Local energies for two electrons on a graph of six sites and nine bonds

The bonds ⟨ij⟩ are 1–2, 2–3, 2–4, 3–4, 3–5, 3–6, 4–5, 4–6, 5–6. An up and a down electron hop with amplitude −t, and have energy U on the same site and V on bonded sites. Enclose the lowest eigenvalue E₀ for
  (a) t = 2; U = −2; V = 1
  (b) t = 3; U = 4; V = 0

Bounds are rounded outwards (lower ones down, upper ones up). Percentages come from the rounded numbers as printed.

(a) Let ψ depend on the particles' sites, in the order named. No off-diagonal element is positive, so by Perron–Frobenius some ground state is nonnegative and has every symmetry. Up to the site permutations (3 4) and (5 6), and exchanging the electrons, the amplitudes (with their weights) are ψ₁ on [1,1] (1), ψ₂ on [1,2] (2), ψ₃ on [1,3] (4), ψ₄ on [1,5] (4), ψ₅ on [2,2] (1), ψ₆ on [2,3] (4), ψ₇ on [2,5] (4), ψ₈ on [3,3] (2), ψ₉ on [3,4] (2), ψ₁₀ on [3,5] (8), ψ₁₁ on [5,5] (2), ψ₁₂ on [5,6] (2). The weight w counts the configurations that share an amplitude. H is symmetric for the squared norm Σ wψ², and ⟨H⟩ = Σ wψ(Hψ)/Σ wψ². On the amplitudes, H acts as
  (Hψ)₁ = −2ψ₁ − 4ψ₂
  (Hψ)₂ = −2ψ₁ + ψ₂ − 4ψ₃ − 2ψ₅
  (Hψ)₃ = −2ψ₂ − 2ψ₃ − 4ψ₄ − 2ψ₆
  (Hψ)₄ = −4ψ₃ − 2ψ₄ − 2ψ₇
  (Hψ)₅ = −4ψ₂ − 2ψ₅ − 8ψ₆
  (Hψ)₆ = −2ψ₃ − 2ψ₅ − ψ₆ − 4ψ₇ − 2ψ₈ − 2ψ₉
  (Hψ)₇ = −2ψ₄ − 4ψ₆ − 2ψ₇ − 4ψ₁₀
  (Hψ)₈ = −4ψ₆ − 2ψ₈ − 4ψ₉ − 8ψ₁₀
  (Hψ)₉ = −4ψ₆ − 4ψ₈ + ψ₉ − 8ψ₁₀
  (Hψ)₁₀ = −2ψ₇ − 2ψ₈ − 2ψ₉ − 3ψ₁₀ − 2ψ₁₁ − 2ψ₁₂
  (Hψ)₁₁ = −8ψ₁₀ − 2ψ₁₁ − 4ψ₁₂
  (Hψ)₁₂ = −8ψ₁₀ − 4ψ₁₁ + ψ₁₂
The row sums are −6, −7, −10, −8, −14, −13, −12, −18, −15, −13, −14, −11, so E₀ ≥ −18 (Gershgorin).

For any positive ψ, the lowest level is a weighted average of the entry-by-entry ratios Hψ/ψ, as the overlap of ψ with that nonnegative ground state shows. So the least ratio is a lower bound (Barta), while ⟨H⟩ is an upper bound. ψ = (1, 2, 2, 2, 4, 4, 3, 6, 5, 4, 4, 4) gives Hψ = (−10, −16, −24, −18, −48, −50, −42, −80, −67, −56, −56, −44), with ratios of about −10, −8, −12, −9, −12, −12.5, −14, −13.33, −13.4, −14, −14, −11. The least gives E₀ ≥ −14, and ⟨H⟩ = (−10 − 64 − 192 − 144 − 192 − 800 − 504 − 960 − 670 − 1792 − 448 − 352)/(1 + 8 + 16 + 16 + 16 + 64 + 36 + 72 + 50 + 128 + 32 + 32) = −6128/471 ≤ −13.0106.

ψ = (2, 4, 5, 4, 10, 12, 10, 20, 17, 14, 14, 12) gives Hψ = (−20, −40, −58, −48, −132, −156, −132, −268, −223, −188, −188, −156), with ratios of about −10, −10, −11.6, −12, −13.2, −13, −13.2, −13.4, −13.12, −13.43, −13.43, −13. The least gives E₀ ≥ −94/7 ≥ −13.4286, and ⟨H⟩ = (−40 − 320 − 1160 − 768 − 1320 − 7488 − 5280 − 10720 − 7582 − 21056 − 5264 − 3744)/(4 + 32 + 100 + 64 + 100 + 576 + 400 + 800 + 578 + 1568 + 392 + 288) ≤ −13.2072.

Hence −13.4286 ≤ E₀ ≤ −13.2072, a gap of 2.0% of the trial energy's depth below the best unsymmetrized configuration (at −2). Numerically (uncertified) E₀ ≈ −13.2365, so the lower bound has 87% of the slack.

(b) Now
  (Hψ)₁ = 4ψ₁ − 6ψ₂
  (Hψ)₂ = −3ψ₁ − 6ψ₃ − 3ψ₅
  (Hψ)₃ = −3ψ₂ − 3ψ₃ − 6ψ₄ − 3ψ₆
  (Hψ)₄ = −6ψ₃ − 3ψ₄ − 3ψ₇
  (Hψ)₅ = −6ψ₂ + 4ψ₅ − 12ψ₆
  (Hψ)₆ = −3ψ₃ − 3ψ₅ − 3ψ₆ − 6ψ₇ − 3ψ₈ − 3ψ₉
  (Hψ)₇ = −3ψ₄ − 6ψ₆ − 3ψ₇ − 6ψ₁₀
  (Hψ)₈ = −6ψ₆ + 4ψ₈ − 6ψ₉ − 12ψ₁₀
  (Hψ)₉ = −6ψ₆ − 6ψ₈ − 12ψ₁₀
  (Hψ)₁₀ = −3ψ₇ − 3ψ₈ − 3ψ₉ − 6ψ₁₀ − 3ψ₁₁ − 3ψ₁₂
  (Hψ)₁₁ = −12ψ₁₀ + 4ψ₁₁ − 6ψ₁₂
  (Hψ)₁₂ = −12ψ₁₀ − 6ψ₁₁
The row sums are −2, −12, −15, −12, −14, −21, −18, −20, −24, −21, −14, −18, so E₀ ≥ −24.

ψ = (1, 1, 1, 1, 2, 3, 3, 4, 5, 4, 3, 4) gives Hψ = (−2, −15, −21, −18, −34, −63, −54, −80, −90, −81, −60, −66), with ratios −2, −15, −21, −18, −17, −21, −18, −20, −18, −20.25, −20, −16.5. The least gives E₀ ≥ −21, and ⟨H⟩ = (−2 − 30 − 84 − 72 − 68 − 756 − 648 − 640 − 900 − 2592 − 360 − 528)/(1 + 2 + 4 + 4 + 4 + 36 + 36 + 32 + 50 + 128 + 18 + 32) = −6680/347 ≤ −19.2507.

ψ = (1, 3, 4, 4, 6, 10, 9, 13, 15, 13, 10, 11) gives Hψ = (−14, −45, −75, −63, −114, −198, −177, −254, −294, −252, −182, −216), with ratios of about −14, −15, −18.75, −15.75, −19, −19.8, −19.67, −19.54, −19.6, −19.38, −18.2, −19.64. The least gives E₀ ≥ −99/5 = −19.8, and ⟨H⟩ = (−14 − 270 − 1200 − 1008 − 684 − 7920 − 6372 − 6604 − 8820 − 26208 − 3640 − 4752)/(1 + 18 + 64 + 64 + 36 + 400 + 324 + 338 + 450 + 1352 + 200 + 242) ≤ −19.3442.

Hence −19.8 ≤ E₀ ≤ −19.3442, a gap of 2.4% of the trial energy's depth below the best unsymmetrized configuration (at 0). Numerically E₀ ≈ −19.3792, so the lower bound has 92% of the slack.